Is there a gap in a qutrit chain with the moves 01 ↔ 11 and 02 ↔ 21?

Each site of an infinite chain has the states |0⟩, |1⟩, |2⟩, and H = Σhᵢ, where hᵢ acts on 2 consecutive sites as P₁ + P₂, with orthogonal projectors on
P₁: 2|01⟩ + |11⟩
P₂: |02⟩ + 3|21⟩
Bound Δ, the infimum of the positive spectrum over all finite defects and domain walls between zero-energy states.

All bounds are rounded outwards (lower ones down, upper ones up). The percentage width comes from the printed bounds.

The moves conserve the count N(2). Up to period 3, the repeating patterns on which no term acts are 0 and 2.

Upper bounds. H maps a finite defect in such patterns only to other shapes and positions of it, and any positive level among these is at least Δ. A search of hundreds of defects for low levels gave these examples:
- …222 1 000… and …222 02 000… form a closed class, which stays in place. On it 10H = [[9,3], [3,1]]. Here there is 1 zero mode, and the next level is 1.
- …222 01 000…, …222 11 000…, …222 021 000… and …222 002 000… form a closed class, which stays in place. On it 10H = [[8,4,0,0], [4,11,3,0], [0,3,10,3], [0,0,3,1]]. Here there is 1 zero mode, and the next level is (10 − 3√3)/10 ≤ 0.4804.
- …222 00001 000… belongs to a closed class of 32 shapes, which stays in place. Here there is 1 zero mode, and the next level is at most 0.2574.
- …000 222… reaches more than 1000 shapes. Keeping 3, 10, 40, 200, 1000 of them, always adding the narrowest neighbour (widths up to 3, 5, 7, 9, 11), and minimizing ⟨H²⟩/⟨H⟩, which ignores zero modes, gives Δ ≤ 0.446, 0.313, 0.254, 0.225, 0.221.

On 3 sites, h₁+h₂ splits the strings on which it acts into connected classes:
001 011 101 111: [[4,2,0,0], [2,5,0,2], [0,0,4,2], [0,2,2,2]]/5, characteristic polynomial x(x − 1)(5x² − 10x + 4), eigenvalues 0, (5 − √5)/5, 1, (5 + √5)/5
002 021 201 211: [[1,3,0,0], [3,10,0,3], [0,0,8,4], [0,3,4,11]]/10, characteristic polynomial x(x − 1)(100x² − 200x + 73), eigenvalues 0, (10 − 3√3)/10, 1, (10 + 3√3)/10
010 110 (and 5 more with this spectrum): [[4,2], [2,1]]/5, eigenvalues 0, 1

A short certificate, checked exactly, is M = {h₁,h₂} + ΣᵢΣ_P aᵢ(P) Pᵢ ≥ 0, where h = ΣP:
projector | a₁, a₂ | 1 − Σa
P₁ | 0.35, 0.58 | 0.07
P₂ | 0.6, 0.33 | 0.07
The anticommutators have total weight 1 at distance 1, as in H², and farther terms commute and have products ≥ 0. So the translates of M add up to at most H² − 0.07H, and Δ ≥ 0.07. On each class of connected states on which a term acts, M is
001 011 101 111: [[232,276,0,80], [276,358,80,150], [0,80,232,156], [80,150,156,133]]/500, characteristic polynomial x(50x − 29)(2500x² − 3325x + 6), eigenvalues 0, 0.00181, 29/50, 1.33
002 021 201 211: [[33,129,0,90], [129,537,120,510], [0,120,464,592], [90,510,592,1016]]/1000, eigenvalues 0, 0.00350, 0.414, 1.63
010 110 (and 1 more with this spectrum): [[28,14], [14,7]]/100, eigenvalues 0, 7/20
020 210 (and 1 more with this spectrum): [[3,9], [9,27]]/50, eigenvalues 0, 3/5
102 121 (and 1 more with this spectrum): [[33,99], [99,297]]/1000, eigenvalues 0, 33/100

Lower bounds. Let εₘ be the least nonzero level of m consecutive terms with open ends. Terms more than 1 apart commute, so their products are ≥ 0, and ‖h‖ ≤ 1. Squaring the block and adding its translates, as Knabe did, then gives Δ ≥ (mεₘ − 1)/(m − 1). Gosset and Mozgunov's weights j(m + 1 − j) on the terms give (75/77)(ε₈ − 1/15) at m = 8. More flexibly, a semidefinite program makes Σᵢⱼhᵢhⱼ/(m − |i − j|) − γΣhᵢ/m + Y⊗1 − 1⊗Y ≥ 0 on the block, where Y acts on the excited states of m − 1 terms, within each class of strings that they connect. Over all translates Y cancels and only distant products are missing, so H² ≥ γH and Δ ≥ γ.
m | largest matrix | εₘ ≥ | in the class of | Knabe | Gosset–Mozgunov | unknowns in Y | γ | seconds
2 | 4 | 0.4803 | 002 | none | none | 2 | 0.0811 | 0.02
3 | 8 | 0.3411 | 0002 | 0.0116 | 0.0570 | 18 | 0.187 | 0.05
4 | 16 | 0.2858 | 00002 | 0.0477 | 0.102 | 116 | 0.196 | 0.1
5 | 32 | 0.2573 | 000002 | 0.0716 | 0.125 | 660 | 0.198 | 0.7
6 | 64 | 0.2406 | 0000002 | 0.0887 | 0.1384 | 3542 | 0.198 | 13
7 | 128 | 0.2300 | 00000002 | 0.101 | 11/75 | – | not run | 0.2
8 | 256 | 0.2229 | 000000002 | 0.111 | 0.152 | – | not run | 1

What mattered at m = 5. Each version of that inequality is limited by a worst block state (uncertified), whose products at distance 0, 1, … add up to about the best γ, in units of its energy. With Y = 0 it has 9, 26, 33, 24, 8% of its energy on successive terms, whereas Y forces equal shares.
version | % of its energy in the leading parts of h | products by distance | γ
Y = 0 | P₂: 56, P₁: 44 | 1.0000, −0.9498, 0.0302, 0.0015, 0.0001 | 0.0819
no products beyond distance 1 | P₁: 51, P₂: 49 | 1.000, −0.867 | 0.133
full | P₂: 55, P₁: 45 | 1.000, −0.832, 0.027, 0.002, 0.001 | 0.198

So 0.198 ≤ Δ ≤ 0.221, a width of 10% of the upper bound.